Two-electron density-matrix bounds for HPOH with P–O at 2.4 Å, (7e, 6o)

The model geometry is planar Cs, with these bond lengths in Å: P–O 1.67; O–H1 0.96; P–H2 1.43. Angles: H1–O–P 109°, H2–P–O 94°. Dihedral: H1–O–P–H2 180°. From there P–O is set to 2.4 Å, the pieces moving rigidly. H is the Coulomb Hamiltonian of 7 electrons in the 6 natural orbitals of a ²A″ CASSCF/cc-pVDZ solution, with 9 inner orbitals (8 a′, 1 a″) kept full. This finite model is defined by its integrals in double precision, and its lower bounds say nothing about the continuum.

Orbitals (Cs labels; main atomic weights):
1 (a″): O 2pπ
2 (a′): σ(P–H2); P 3p 49%, H2 1s 48%
3 (a′): σ(P–O); O 2p 62%, P 3p 38%
4 (a″): P 3pπ
5 (a′): σ*(P–O); P 3p 59%, O 2p 37%
6 (a′): σ*(P–H2); H2 1s 49%, P 3p 41%

The determinant Φ with occupations |222100⟩ and unpaired spins up lies at −416.6248 hartree. E is H's lowest doublet eigenvalue, in millihartree (mEh) from there, and −E will be called the correlation energy. How closely does each positivity condition bound E, and what does it forbid?

Energy bounds are rounded outwards (lower ones down, upper ones up). The gaps and percentages that follow come from the printed numbers, and are rounded down where marked ≥.

⟨H⟩ is linear in the one- and two-electron density matrices (the moments), so its minimum under conditions that every state obeys is a lower bound, here certified in interval arithmetic. The minimizing moments are called the optimum. With annihilators a, occupations n = a†a and their total N, ⟨B†B⟩ ≥ 0 for any linear combination B of monomials aa (D), a†a† (Q) or a†a (G). For aaa (T1) or a†aa (T2), the three-electron terms cancel in ⟨B†B + BB†⟩ ≥ 0. With S_z = S = 1/2, the sum rules are ⟨X(N↑ − 4)⟩ = ⟨X(N↓ − 3)⟩ = ⟨XS₊⟩ = 0 for X = 1 or a†a. They fix 6 ↑↑, 12 ↑↓ and 3 ↓↓ electron pairs, and 1, 6 and 3 hole pairs. The 500 distinct moments fill blocks of these sizes.
operators | A′ | A″
D, Q, ΔS_z = 0 | 20 | 16
D, Q, ΔS_z = ±1 | 7 | 8
G, ΔS_z = 0 | 40 | 32
G, ΔS_z = ±1 | 20 | 16
T1, ΔS_z = ±1/2 | 44 | 46
T1, ΔS_z = ±3/2 | 8 | 12
T2, ΔS_z = ±1/2 | 156 | 150
T2, ΔS_z = ±3/2 | 44 | 46

H couples Φ by V = 182 mEh to a function with occupations |220120⟩ that lies Δ = 434 above it, so those two alone reach about Δ/2 − √(V² + Δ²/4) = −66. Full CI (102 ²A″ functions) gives a state Ψ with the leading weights |222100⟩ 0.844, |220120⟩ 0.107, |221110⟩ 0.020, |121210⟩ 0.010, |202102⟩ 0.0099, |120220⟩ 0.0036 and occupations 1.984, 1.974, 1.744, 1.014, 0.257, 0.026. Ψ proves E ≤ −90.3028 and is numerically exact, so a lower bound's gap to that is its own slack. Among cheaper upper bounds, CISD (43 functions) gives −84.9, CISDT (84 functions) gives −87.7 and CISDTQ (101 functions) gives −90.208, with excitations counted by orbital occupations.

In the ladder, Pauli caps each spin orbital at one electron. An eigenvalue is the least value of a condition's mean square over B with coefficients of norm 1, and the last column has those below −10⁻⁵ of the next two conditions, at each optimum.
conditions | E ≥ | gap | gap over −E | seconds | eigenvalues
D | −3870 | 3779.6972 | 4186% | 0.07 | Q −2.5, G −8.9
D+Pauli | −3167 | 3076.6972 | 3407% | 0.08 | Q −1.0, G −4.8
DQ | −205.7 | 115.3972 | 128% | 0.1 | G −0.58, T1 −0.37
DG | −100.33 | 10.0272 | 11% | 0.2 | Q −0.12, T1 −0.11
DQG | −92.089 | 1.7862 | 2.0% | 0.2 | T1 −0.0050, T2 −0.0075
DQG+T1 | −90.598 | 0.2952 | 0.33% | 0.5 | T2 −0.00076
DQG+T2 | −90.3121 | 0.0093 | 0.010% | 2.4 | –
DQG+T1+T2 | −90.3117 | 0.0089 | 0.0099% | 2.7 | –

D alone lets orbital 2 [σ(P–H2)] hold 3.48 electrons, and Pauli closes 19% of the D gap.

The D+Pauli optimum violates Q, for example on orbitals 2 [σ(P–H2)] and 4 [P 3pπ]. For B = a†₂↑a†₄↑, B†B = (1−n₂↑)(1−n₄↑) = 1 − n₂↑ − n₄↑ + n₂↑n₄↑ has the rounded mean 0.000 in Ψ, but −0.993 in that optimum. In all, Q closes 96% of the D+Pauli gap. Imposing this inequality alone gives E ≥ −3019, or 5.0% of the gain from Q. All of Q on these 2 orbitals gives E ≥ −2582, or 20% of that gain.

The DQ optimum violates G, for example on orbitals 1 [O 2pπ] and 6 [σ*(P–H2)]. For B = a†₁↑a₆↓, B†B = (1−n₁↑)n₆↓ = n₆↓ − n₁↑n₆↓ has the rounded mean 0.000 in Ψ, but −0.056 in that optimum. In all, G closes 98% of the DQ gap. Imposing this inequality alone gives E ≥ −205.1, or 0.5% of the gain from G. All of G on these 2 orbitals gives E ≥ −205.1, or 0.5% of that gain.

The DG optimum violates Q, for example on orbital 1 [O 2pπ]. For B = a†₁↑a†₁↓, B†B = (1−n₁↑)(1−n₁↓) = 1 − n₁↑ − n₁↓ + n₁↑n₁↓ has the rounded mean 0.000 in Ψ, but −0.043 in that optimum. In all, Q closes 82% of the DG gap. Imposing this inequality alone gives E ≥ −97.40, or 36% of the gain from Q.

The DQG optimum violates T1, for example on orbitals 2 [σ(P–H2)], 4 [P 3pπ] and 6 [σ*(P–H2)]. Take B₁ = a₆↓a₆↑a₄↑ and B₂ = a₆↑a₄↓a₂↑ (braces are anticommutators).
rounded mean of | Ψ | DQG
{B₁†, B₁} = n₄↑n₆↑n₆↓ + (1−n₄↑)(1−n₆↑)(1−n₆↓) = 1 − n₄↑ − n₆↑ − n₆↓ + n₄↑n₆↑ + n₄↑n₆↓ + n₆↑n₆↓ | 0.0248 | 0.0228
{B₂†, B₂} = n₂↑n₄↓n₆↑ + (1−n₂↑)(1−n₄↓)(1−n₆↑) | 0.0014 | 0.0010
{B₁†, B₂} = −[n₆↑ + (1−n₆↑)]a†₄↑a†₆↓a₄↓a₂↑ = −a†₄↑a†₆↓a₄↓a₂↑ | 0.0053 | 0.0080
In the last column the cross term's size exceeds the Cauchy–Schwarz limit √(0.0228×0.0010) = 0.0048. For B = B₁ − 2B₂, ⟨B†B + BB†⟩ = 0.0228 + 4×0.0010 − 4×0.0080 = −0.0052, against 0.0092 in Ψ. In all, T1 closes 83% of the DQG gap. Imposing this 2×2 block alone gives E ≥ −92.010, or 5.3% of the gain from T1. All of T1 on these 3 orbitals gives E ≥ −91.880, or 14% of that gain.

The DQG optimum violates T2, for example on orbitals 2 [σ(P–H2)], 3 [σ(P–O)], 5 [σ*(P–O)] and 6 [σ*(P–H2)]. Take B₁ = a†₂↑a₆↑a₃↓ and B₂ = a†₂↑a₅↑a₂↓.
rounded mean of | Ψ | DQG
{B₁†, B₁} = (1−n₂↑)n₃↓n₆↑ + n₂↑(1−n₃↓)(1−n₆↑) = n₂↑ − n₂↑n₃↓ − n₂↑n₆↑ + n₃↓n₆↑ | 0.1404 | 0.1374
{B₂†, B₂} = (1−n₂↑)n₂↓n₅↑ + n₂↑(1−n₂↓)(1−n₅↑) | 0.0017 | −0.0006
{B₁†, B₂} = [(1−n₂↑) + n₂↑]a†₃↓a†₆↑a₅↑a₂↓ = a†₃↓a†₆↑a₅↑a₂↓ | −0.0106 | −0.0141
The last column's −0.0006 for B₂ is already impossible, and the cross term makes it worse. For B = B₁ + 6B₂, ⟨B†B + BB†⟩ = 0.1374 − 36×0.0006 − 12×0.0141 = −0.0534, against 0.0744 in Ψ. In all, T2 closes 99.5% of the DQG gap. Imposing this 2×2 block alone gives E ≥ −92.070, or 1.1% of the gain from T2. All of T2 on these 4 orbitals gives E ≥ −90.888, or 68% of that gain.

The DQG+T1 optimum violates T2, for example on orbitals 1 [O 2pπ], 3 [σ(P–O)] and 5 [σ*(P–O)]. Take B₁ = a†₅↑a₃↓a₁↓, B₂ = a†₃↑a₅↓a₁↓ and B₃ = a†₃↑a₃↓a₁↓.
rounded mean of | Ψ | DQG+T1
{B₁†, B₁} = n₁↓n₃↓(1−n₅↑) + (1−n₁↓)(1−n₃↓)n₅↑ = n₅↑ + n₁↓n₃↓ − n₁↓n₅↑ − n₃↓n₅↑ | 0.858929 | 0.857764
{B₂†, B₂} = n₁↓(1−n₃↑)n₅↓ + (1−n₁↓)n₃↑(1−n₅↓) | 0.109544 | 0.109507
{B₃†, B₃} = n₁↓(1−n₃↑)n₃↓ + (1−n₁↓)n₃↑(1−n₃↓) | 0.008821 | 0.008958
{B₁†, B₂} = −[n₁↓ + (1−n₁↓)]a†₃↑a†₃↓a₅↓a₅↑ = −a†₃↑a†₃↓a₅↓a₅↑ | 0.302908 | 0.302542
{B₁†, B₃} = −[n₁↓n₃↓ − (1−n₁↓)(1−n₃↓)]a†₃↑a₅↑ = (1 − n₁↓ − n₃↓)a†₃↑a₅↑ | −0.066899 | −0.066335
{B₂†, B₃} = [n₁↓(1−n₃↑) − (1−n₁↓)n₃↑]a†₅↓a₃↓ = (n₁↓ − n₃↑)a†₅↓a₃↓ | −0.020922 | −0.020073
For B = 5B₁ − 12B₂ + 10B₃, the last column gives ⟨B†B + BB†⟩ = 25×0.857764 + 144×0.109507 + 100×0.008958 − 120×0.302542 − 100×0.066335 + 240×0.020073 = −0.012112, against 0.112081 in Ψ. In all, T2 closes 97% of the DQG+T1 gap. Imposing this 3×3 block alone gains next to nothing. All of T2 on these 3 orbitals gains next to nothing.

The optima's moments, here and above, are uncertified. In this selection, n with no arrow counts both spins, and S is an orbital's spin.
rounded mean of | Ψ | DQG+T1+T2 | DQG+T1 | DQG | DQ
n₁ | 1.984 | 1.984 | 1.983 | 1.981 | 1.589
n₂ | 1.974 | 1.974 | 1.973 | 1.972 | 1.907
n₃ | 1.744 | 1.744 | 1.745 | 1.745 | 1.609
n₄ | 1.014 | 1.014 | 1.015 | 1.017 | 1.309
n₅ | 0.257 | 0.257 | 0.258 | 0.258 | 0.492
n₆ | 0.026 | 0.026 | 0.026 | 0.028 | 0.093
a†₅↑a†₅↓a₃↓a₃↑ | −0.303 | −0.303 | −0.303 | −0.302 | −0.364
a†₆↑a†₆↓a₂↓a₂↑ | −0.107 | −0.107 | −0.107 | −0.109 | −0.179
a†₅↑a†₅↓a₁↓a₁↑ | −0.017 | −0.017 | −0.019 | −0.018 | 0.001
S₃·S₄ | −0.012 | −0.012 | −0.011 | −0.012 | −0.014
S₄·S₅ | −0.008 | −0.008 | −0.008 | −0.008 | −0.023

So −90.3117 ≤ E ≤ −90.3028. CISD provably holds at least 84.9/92.089 ≥ 92.1% of the correlation energy by DQG, and 84.9/90.3117 ≥ 94.0% by DQG+T1+T2.